Weighted Anderson clusters for the spin-(3/2, ½, ½) Heisenberg diamond chain with bonds between its nodes

Each cell n ∈ ℤ has spins aₙ, bₙ and cₙ of lengths 3/2, ½ and ½ (ħ = 1), and

H = Σₙ [aₙ·bₙ + aₙ·cₙ + bₙ·aₙ₊₁ + cₙ·aₙ₊₁ − 2 bₙ·cₙ + 0.75 aₙ·aₙ₊₁].

Bound the ground-state energy per cell, e, by sharing each coupling among its copies in a finite cluster, equally and then optimally.

Gaps come from the printed, rounded bounds.

If the translates of K add up to H, then e is at least K's lowest level. All bounds are verified and rounded outwards. On the consecutive sites a₁, b₁, c₁, a₂ (written a₁…a₂), equal shares give

K = a₁·b₁ + a₁·c₁ + b₁·a₂ + c₁·a₂ − 2 b₁·c₁ + (3/4) a₁·a₂.

For total spin 0, with a₁ + b₁ of length 1 or 2, the matrix is [[−107/32, −13√15/32], [−13√15/32, −81/32]]. The sectors of K begin at −4.5625 for total spin 0 (2 multiplets), −4.0625 for 1 (4), −2.8125 for 2 (4), 0.1875 for 3 (3) and 4.1875 for 4 (1). So e ≥ −4.5625.

On a₁…b₂, equal shares give

K = (1/2) (a₁·b₁ + a₂·b₂) + a₁·c₁ + b₁·a₂ + c₁·a₂ − 2 b₁·c₁ + (3/4) a₁·a₂.

The sectors of K begin at −4.6973 for total spin ½ (6 multiplets), −4.216 for 3/2 (8), −2.371 for 5/2 (7), 0.402 for 7/2 (4) and 4.1875 for 9/2 (1). So e ≥ −4.698.

The lowest multiplet has ⟨a₁·b₁⟩ = −0.21 and ⟨a₂·b₂⟩ = −1.02. To first order, moving part of a positive coupling to a copy with a higher mean raises the level. Optimizing and rounding gives

K = 0.9 a₁·b₁ + 0.1 a₂·b₂ + a₁·c₁ + b₁·a₂ + c₁·a₂ − 2 b₁·c₁ + 0.75 a₁·a₂.

The sectors of K begin at −4.53004 for total spin ½, −3.970 for 3/2, −2.652 for 5/2, 0.273 for 7/2 and 4.1875 for 9/2. So e ≥ −4.531. This cluster's −4.528 in the table below uses the shares before rounding.

Matrix-product states of bond dimension χ give e ≤ −3.387 (χ = 2), −3.704 (χ = 4), −3.847 (χ = 8), −3.877 (χ = 16), −3.882 (χ = 32) and −3.883 (χ = 48). For 10 of the 18 clusters tried, picked by their results, the table has the lower bound with equal shares, that level's total spin, and the bound with optimized shares. A gap is the distance to −3.883 as a fraction of |e| ≈ 3.883.

cluster | spins | states | equal shares | total spin | gap | optimized | gap | time
a₁…a₂ | 4 | 64 | −4.5625 | 0 | 17% | −4.5625 | 17% | 0.01 s
a₁…b₂ | 5 | 128 | −4.698 | ½ | 21% | −4.528 | 17% | 0.01 s
a₁…c₂ | 6 | 256 | −4.880 | 2 | 26% | −4.495 | 16% | 0.03 s
b₁…b₃ | 7 | 512 | −5.053 | ½ | 30% | −4.492 | 16% | 0.07 s
c₁…c₃ | 7 | 512 | −5.053 | ½ | 30% | −4.492 | 16% | 0.07 s
a₁…a₃ | 7 | 1024 | −4.034 | ½ | 3.9% | −4.014 | 3.4% | 0.04 s
a₁…b₃ | 8 | 2048 | −4.275 | 1 | 10% | −4.014 | 3.4% | 0.2 s
a₁…c₃ | 9 | 4096 | −4.486 | ½ | 16% | −4.014 | 3.4% | 0.5 s
a₁…a₄ | 10 | 16384 | −4.015 | 1 | 3.4% | −3.970 | 2.2% | 5 s
b₁…c₄ | 11 | 16384 | −4.635 | ½ | 19% | −4.014 | 3.4% | 15 s

So −3.970 ≤ e ≤ −3.883. The lower bound comes from the row a₁…a₄, by a separate certificate that is not printed. Optimized, a₁…a₃ already beats the −4.015 of ten spins with equal shares. The cluster b₁…b₃, which cuts a₁·b₁, a₁·c₁, a₁·a₂ on the left and a₃·c₃, b₃·a₄, b₃·c₃, a₃·a₄ on the right, leaves an optimized gap of 0.609, which is 4.6 times the 0.131 of a₁…a₃, which cuts b₀·a₁, c₀·a₁, a₀·a₁ on the left and a₃·b₃, a₃·c₃, a₃·a₄ on the right. On a₁…a₃ optimizing gains 0.020. With the rest kept equal, reweighting aₙ·bₙ, aₙ·cₙ, bₙ·aₙ₊₁ and cₙ·aₙ₊₁ alone recovers over 99.9% of the unrounded gain; bₙ·cₙ alone, under 0.1%; aₙ·aₙ₊₁ alone, under 0.1%.

On a₁…a₄, the rounded shares below, listed from left to right, prove e ≥ −3.972. This cluster's −3.970 in the table above uses the shares before rounding. At the optimum, some state of the lowest level gives all copies of a term one mean. The means are uncertified.

term | copies' means at equal shares | new shares | common mean at the optimum | trial state
aₙ·bₙ | −0.59, −0.65, −0.56 | 0.27, 0.43, 0.3 | −0.622 | −0.646
aₙ·cₙ | −0.59, −0.65, −0.56 | 0.27, 0.43, 0.3 | −0.622 | −0.646
bₙ·aₙ₊₁ | −0.56, −0.65, −0.59 | 0.3, 0.43, 0.27 | −0.622 | −0.646
cₙ·aₙ₊₁ | −0.56, −0.65, −0.59 | 0.3, 0.43, 0.27 | −0.622 | −0.646
bₙ·cₙ | 0.25, 0.25, 0.25 | −0.67, −0.66, −0.67 | 0.250 | 0.250
aₙ·aₙ₊₁ | −1.88, −0.67, −1.88 | 0.21, 0.33, 0.21 | −1.306 | −1.068

Periodic rings have the uncertified energies per cell −3.8486 for 3 cells (above [−3.970, −3.883]) and −3.9173 for 4 (inside).

With coupling J on aₙ·aₙ₊₁, the cluster a₁…b₂ has these rounded best shares. The upper bounds use χ ≤ 16.

J | equal-share bound | shares of aₙ·bₙ | e ≥ | e ≤
0.375 | −4.024 | 1, 0 | −3.78125 | −3.669
1.125 | −5.656 | 0.75, 0.25 | −5.549 | −4.449
1.5 | −6.715 | 0.75, 0.25 | −6.592 | −5.265
2.25 | −9.233 | 1, 0 | −8.9375 | −7.156